The lowest D° level of four bosons on a centre of charge 6, by projecting the repulsion

Four identical spinless bosons of unit mass and charge −1 move around a fixed charge Z = 6. In the continuum and in atomic units, H = Σᵢ(pᵢ²/2 − 6/rᵢ) + Σᵢ<ⱼ 1/rᵢⱼ. The sector D° has L = 2 and odd parity, with multiplets at E₁ ≤ E₂ ≤ …. Enclose E₁.

Bounds and ranges are rounded outwards (lower ends down, upper ends up), with the blocks' levels rounded down. The shares kept and each step's gap come from the printed numbers.

Without repulsion the orbitals lie at −18/n², and D° begins with 1s²2p3d at −42.5; 1s²2p4d at −41.625. So E₁ ≥ −42.5. As Z → ∞ the lowest level becomes 1s²2p3d. The hydrogenic Slater integrals of 1s²2p3d, in units of Z, are F⁰ = 5/8 for 1s²; F⁰ = 59/243, G¹ = 112/2187 for 1s2p; F⁰ = 1819/16384, G² = 81/65536 for 1s3d; F⁰ = 207677/1953125, F² = 14502/390625, G¹ = 0.03737, G³ = 0.02180 for 2p3d.

For a projector P on pair functions, Cauchy–Schwarz gives 1/r₁₂ ≥ P(P r₁₂ P)⁻¹P (Bazley). With a single function this replaces ⟨1/r₁₂⟩ by 1/⟨r₁₂⟩. At Z = 6 the six pairs of 1s²2p3d D° are:
pair | number | ⟨1/r₁₂⟩ | ⟨r₁₂⟩ | share kept
1s² S | 1 | F⁰ = 3.750 | 0.3646 | 73%
1s2p P° | 2 | F⁰ + G¹/3 = 1.559 | 0.8514 | 75%
1s3d D | 2 | F⁰ + G²/5 = 0.6676 | 1.768 | 85%
2p3d D° | 1 | F⁰ − F²/5 − G¹/5 + 3G³/35 = 0.5598 | 2.025 | 88%
Summed over pairs, that keeps 6.72 of a repulsion of 8.76.

Let P cover all pairs from 1s, 2p, 3d, so that a boson outside this set feels no repulsion. Lower all omitted orbitals of each l to the first of them, written for instance ≥4d (Fox). This comparison Hamiltonian splits into blocks. The inner block, with all four in the set, has six states, starting at −35.766. The others have infinitely degenerate levels. Here are the lowest few, one for each symmetry of the core, which is named by its largest component:
1s²2p P° + ≥4d: −35.393 − 18/16 ≥ −36.518
1s² S + ≥3p, ≥4d: −33.248 − 18/9 − 18/16 ≥ −36.373
1s²3d D + ≥3p: −34.114 − 18/9 ≥ −36.114
The first undercuts −35.766, so E₁ ≥ −36.518.

Next we add hydrogenic shells or compact orbitals r^(l+j) exp(−12r), j = 0, 1, …, whose one-boson levels are also replaced by lower bounds. Compact (1,1) means one s and one p in all. At each step E₁ lies above the lesser of the two block columns, and below full CI in the same orbitals, all verified in interval arithmetic. Gaps are relative to 7.595, the best CI energy's rise above −42.5, and times leave out the integrals and the other moves.
step | added | states | inner block's lowest level | lowest other block | CI | gap | seconds | other moves tried, and their gaps
1 | 1s, 2p, 3d | 6 | −35.766 | P° + ≥4d at −36.518 | −33.739 | 37% | 0.04 | –
2 | 3p, 4d–5d | 176 | −35.917 | P° + ≥6d at −35.871 | −34.692 | 16% | 0.04 | compact (1,1): 28%
3 | compact (1,1) | 388 | −35.355 | P° + ≥6d at −35.308 | −34.764 | 7.8% | 0.2 | 4p, 6d: 16%
4 | compact (2,2,1) | 1268 | −35.144 | P° + ≥6d at −35.095 | −34.843 | 4.0% | 0.4 | 4p, 6d: 7.5%
5 | compact (3,3,2,1) | 4590 | −35.058 | P° + ≥6d at −35.007 | −34.877 | 2.4% | 0.6 | 4p, 6d: 3.7%; 4f: 3.9%
6 | compact (5,4,3,2) | 13124 | −35.017 | P° + ≥6d at −34.964 | −34.893 | 1.6% | 3.6 | 4p, 6d: 2.2%; 4f: 2.3%
7 | compact (7,6,5,4,3) | 92252 | −34.976 | P° + ≥6d at −34.924 | −34.905 | 0.93% | 27 | 4p, 6d: 1.5%; 4f: 1.5%
Step 2 moves the limiting block's ≥4d to ≥6d, worth 18(1/16 − 1/36) = 0.625, and the bound, now set by the inner block, gains 0.601. Thus −34.976 ≤ E₁ ≤ −34.905, from step 7.

These diagnostics are uncertified, and use unrounded values. The last CI state's repulsion of 6.43 comes mainly from the pair symmetries below. The fourth column is the share that the projection misses in each step's own CI state. The last is how far the lowest inner level, whichever state that then is, falls if this symmetry's repulsion is dropped.
symmetry | pairs | repulsion | missed at steps 1–7 | fall
S | 1.00 | 3.44 | 27%, 26%, 6.4%, 3.0%, 2.1%, 1.7%, 1.2% | 3.56
P° | 2.00 | 1.92 | 24%, 7.5%, 4.7%, 2.4%, 1.2%, 0.81%, 0.37% | 2.50
D | 2.00 | 0.747 | 15%, 0.97%, 0.91%, 0.80%, 0.65%, 0.53%, 0.36% | 0.999
D° | 1.00 | 0.319 | 12%, 3.2%, 3.2%, 3.0%, 2.9%, 2.8%, 2.6% | 0.343
In all 0.058 is missed, 69% of it in S pairs, against a last gap of 0.071. Traces aside, the CI state (in brackets, the inner block's) has 1.999 (1.999) s, 1.001 (1.001) p and 1.000 (1.000) d bosons, and in unscreened orbitals it includes 41% (44%) 1s²2p3d, 34% (33%) 1s²2p4d, 13% (12%) 1s²3p3d and 8.9% (7.4%) 1s²3p4d.

A core with L = 0 and even parity can't couple with a free boson to D°. The D° continuum starts at the lowest P° level of three bosons, which a separate calculation puts in [−34.370, −34.369]. So E₁ is bound by 0.535 to 0.607. With the inner block's next level in place of its lowest, the best step gives only E₂ ≥ −34.924, which proves no gap above E₁.

Beyond first order, Δ = E₁ + (85/72)Z² − 1.46058Z lies in [−1.240, −1.168]. Projection and CI at other charges give:
Z = 4 (1s, 2p–4p, 3d–9d, 4f–5f + 14 compact): E₁ in [−14.268, −14.207], Δ in [−1.222, −1.160]
Z = 10 (1s, 2p–3p, 3d–5d + 25 compact): E₁ in [−104.779, −104.608], Δ in [−1.330, −1.158]